Sums of squares for a spin-½ chain with YXY, XX and Z terms

Each site n ∈ ℤ has a spin ½, with Pauli matrices Xₙ, Yₙ, Zₙ, and

H = Σₙ [YₙXₙ₊₁Yₙ₊₂ − 2 XₙXₙ₊₁ − 1.5 Zₙ].

Bound the ground-state energy per site, e, by writing H as a constant plus squares.

Bounds are rounded outwards (lower ones down, upper ones up), but values after ≈ are rounded to the nearest. Gaps come from the printed numbers.

Term by term, e ≥ −4.5. Anticommuting terms do better: (Y₁X₂Y₃ − 2X₁X₂ − 1.5Z₁)² = 7.25, so e ≥ −√7.25 ≥ −2.693.

A square A†A has a nonnegative mean, and a Pauli string's lies in [−1, 1]. Write ≃ for equality once summed over translates.
A = 3Z₃ − 6X₂X₃ − 12iY₂X₃ + 9X₁Z₂X₃ − 5iY₁Z₂Z₃ has A†A = 295 − 144Z₂ − 216X₁X₂ + 72Y₂Y₃ + 120Y₁X₂Y₃ ≃ 295 − 144Z₁ − 216X₁X₂ + 72Y₁Y₂ + 120Y₁X₂Y₃.
B = 8 − 3Z₃ − 7X₂X₃ − 3iY₂X₃ − iY₁Z₂Z₃ + 3Y₂X₃Y₄ has B†B = 141 − 42Z₂ − 48Z₃ − 112X₂X₃ − 18Y₂Y₃ + 6Y₁X₂Y₃ + 48Y₂X₃Y₄ ≃ 141 − 90Z₁ − 112X₁X₂ − 18Y₁Y₂ + 54Y₁X₂Y₃.
The summand of H is then ≃ (1/336) A†A + (1/84) B†B − 859/336 − (1/42) X₁X₂, so e ≥ −859/336 − 1/42 = −289/112 ≈ −2.5804.

Matrix-product states of bond dimension χ give e ≤ −2.328 (χ = 2) and −2.352 (χ = 4 to 32). From its unrounded means, the best has ⟨A†A⟩ = 41 and ⟨B†B⟩ = 8.5. With their weights these contribute 0.122 + 0.101 = 0.223 to its excess of about 0.228 over −289/112, and the leftover strings the rest. The best product state found has −2.2813, which puts the correlation energy at about 0.0707. Gaps to −2.352 below are fractions of that.

A semidefinite program finds the best squares built from all strings, of limited length, in a window of sites, with leftover terms of H bounded by their size:

most factors | most sites spanned | window | strings | e ≥ | gap | time
1 | 1 | 4 | 13 | −3.379 | 15× | 0.01 s
1 | 1 | 12 | 37 | −3.351 | 14× | 0.02 s
2 | 2 | 4 | 40 | −2.455 | 146% | 0.02 s
2 | 2 | 10 | 112 | −2.393 | 58% | 0.3 s
2 | 3 | 6 | 100 | −2.376 | 34% | 0.2 s
3 | 3 | 4 | 112 | −2.455 | 146% | 0.1 s
3 | 3 | 6 | 208 | −2.366 | 20% | 2 s
2 | 3 | 10 | 184 | −2.370 | 25% | 2 s

So −2.366 ≤ e ≤ −2.352. The lower bound comes from the row (3, 3, 6), by a separate certificate that is not printed. The row (2, 3, 6) falls from −2.376 to −2.384 when the squares may not use Yₙ anywhere, −2.382 without XₙXₙ₊₂, −2.382 without XₙXₙ₊₁, −2.381 without Xₙ, −2.380 without YₙXₙ₊₁, −2.380 without XₙYₙ₊₁, −2.379 without Zₙ and −2.377 without YₙYₙ₊₁. Other strings, which it uses no more than these, were not tested.

uncertified mean | best row's optimum | trial state
YₙXₙ₊₁Yₙ₊₂ | −0.175 | −0.124
XₙXₙ₊₁ | 0.810 | 0.814
Zₙ | 0.382 | 0.400
YₙYₙ₊₁ | −0.044 | −0.077